Glauber dynamics of the three-state Potts model on the three-leg tube

Every site of the three-leg tube (each site has 2 leg bonds and 2 rung bonds) has a colour a, b or c. A configuration's weight has a factor 5/2 per leg bond with equal colours and 3/4 per rung bond with equal colours. At rate 1 each site is redrawn given the rest. Bound the generator's least nonzero decay rate Δ, for all large periodic systems whose length is a multiple of 6 cells.

All bounds and ranges are rounded outwards (lower limits down, upper ones up). The percentage width comes from the printed bounds.

Dobrushin's bound. A one-site difference between two coupled copies heals at rate 1. It spreads to a neighbour no faster than its influence, the total variation by which it changes that neighbour's law. So Δ ≥ 1 − Σ influence. Throughout, outside neighbours are treated as independent, even if shared or adjacent, which only adds cases. A site's law, as one neighbour (the partner) changes, with one row for each value of its odds, up to symmetry:
other neighbours | odds a:b:c without the partner | odds if the partner is a, b, c | influence (decimals rounded up)
leg bond:
leg a, rung bc | 10:3:3 | 25:3:3, 20:15:6, 20:6:15 | 405/1271
leg a, rung bb | 40:9:16 | 100:9:16, 80:45:32, 40:9:40 | 156/445
leg a, rung ab | 15:6:8 | 75:12:16, 15:15:8, 15:6:20 | 1530/4223
leg a, rung aa | 45:32:32 | 225:64:64, 45:80:32, 45:32:80 | 0.3508
rung bond:
leg ab, rung c | 10:10:3 | 15:20:6, 20:15:6, 40:40:9 | 5/41
leg ab, rung a | 15:20:8 | 45:80:32, 15:15:8, 15:20:6 | 685/5966
leg aa, rung b | 25:3:4 | 75:12:16, 100:9:16, 25:3:3 | 250/3193
leg aa, rung a | 75:16:16 | 225:64:64, 75:12:16, 75:16:12 | 0.0908
With the largest influences rounded up, 1 − (2·0.3624 + 2·5/41) gives Δ ≥ 0.0312.

Pairs. Minus the generator is a sum H of projectors hₓ = 1 − (conditional average over site x), which commute unless adjacent, so H² ≥ H + Σ{h,h′} over bonds. Also {h,h′} ≥ −c(h + h′), with c the two sites' maximal correlation given the rest. The largest distinct values:
bond | their odds without each other | joint weights | c²
leg | 45:32:32, 45:32:32 | [[10125,2880,2880], [2880,5120,2048], [2880,2048,5120]] | 0.1230
leg | 45:32:32, 15:6:8 | [[3375,540,720], [960,960,512], [960,384,1280]] | 0.1234
leg | 15:6:8, 15:6:8 | [[1125,180,240], [180,180,96], [240,96,320]] | 0.1254
leg | 15:6:8, 15:8:6 | [[1125,240,180], [180,240,72], [240,128,240]] | 0.1204
rung | 15:20:8, 15:20:8 | [[675,1200,480], [1200,1200,640], [480,640,192]] | 0.0126
rung | 15:20:8, 20:15:8 | [[225,225,120], [400,225,160], [160,120,48]] | 0.0124
rung | 15:20:8, 10:10:3 | [[225,300,90], [400,300,120], [160,160,36]] | 0.0136
rung | 10:10:3, 10:10:3 | [[300,400,120], [400,300,120], [120,120,27]] | 25/1681
So c ≤ 0.3542 on leg bonds and 5/41 on rung bonds. Then 1 − (2·0.3542 + 2·5/41) gives Δ ≥ 0.0476.

Clusters. A semidefinite program shares the products in H² among the connected sets of k sites, so that each set's Σb{h,h′} + Σah is ≥ 0 for every boundary. Then Δ ≥ 1 − Σa, summed over the sets that contain a site.
k | shapes | boundary cases | Δ ≥ (each a constant) | Δ ≥ (each a depends on the neighbours) | unknowns in the latter | seconds
2 | 2 | 342 | 0.0477 | 0.140 | 108 | 0.3

Upper bound. Δ ≤ ⟨H²⟩/⟨H⟩ for any test function. Take Σεₓuₓ, with u = 1, 0, 0 on a, b, c and ε having phases in multiples of π/3 whose differences have mean cosine 1 on leg bonds and −1/2 on rung bonds (averaging over the pattern's symmetric images gives every such bond that mean). With dₓ = hₓuₓ, the ratio is 1 + 2Σ_bonds Re(ε*ε′)⟨dd′⟩/Σ_sites |ε|²⟨d²⟩. Each average lies between its extremes over all boundary conditions of a surrounding patch:
patch | ⟨d²⟩ | ⟨dd′⟩ leg | ⟨dd′⟩ rung | Δ ≤
8 sites (0.05 s) | 0.135 to 0.194 | −0.0614 to −0.0355 | 0.0081 to 0.0159 | 0.593
10 sites (0.08 s) | 0.148 to 0.192 | −0.0604 to −0.0394 | 0.0093 to 0.0154 | 0.542
12 sites (0.2 s) | 0.154 to 0.187 | −0.0594 to −0.0433 | 0.0101 to 0.0146 | 0.483
Per cell, the last is 1 + (−6·0.0433 − 3·0.0101)/(3·0.187). So 0.140 ≤ Δ ≤ 0.483, a width of 71% of the upper bound.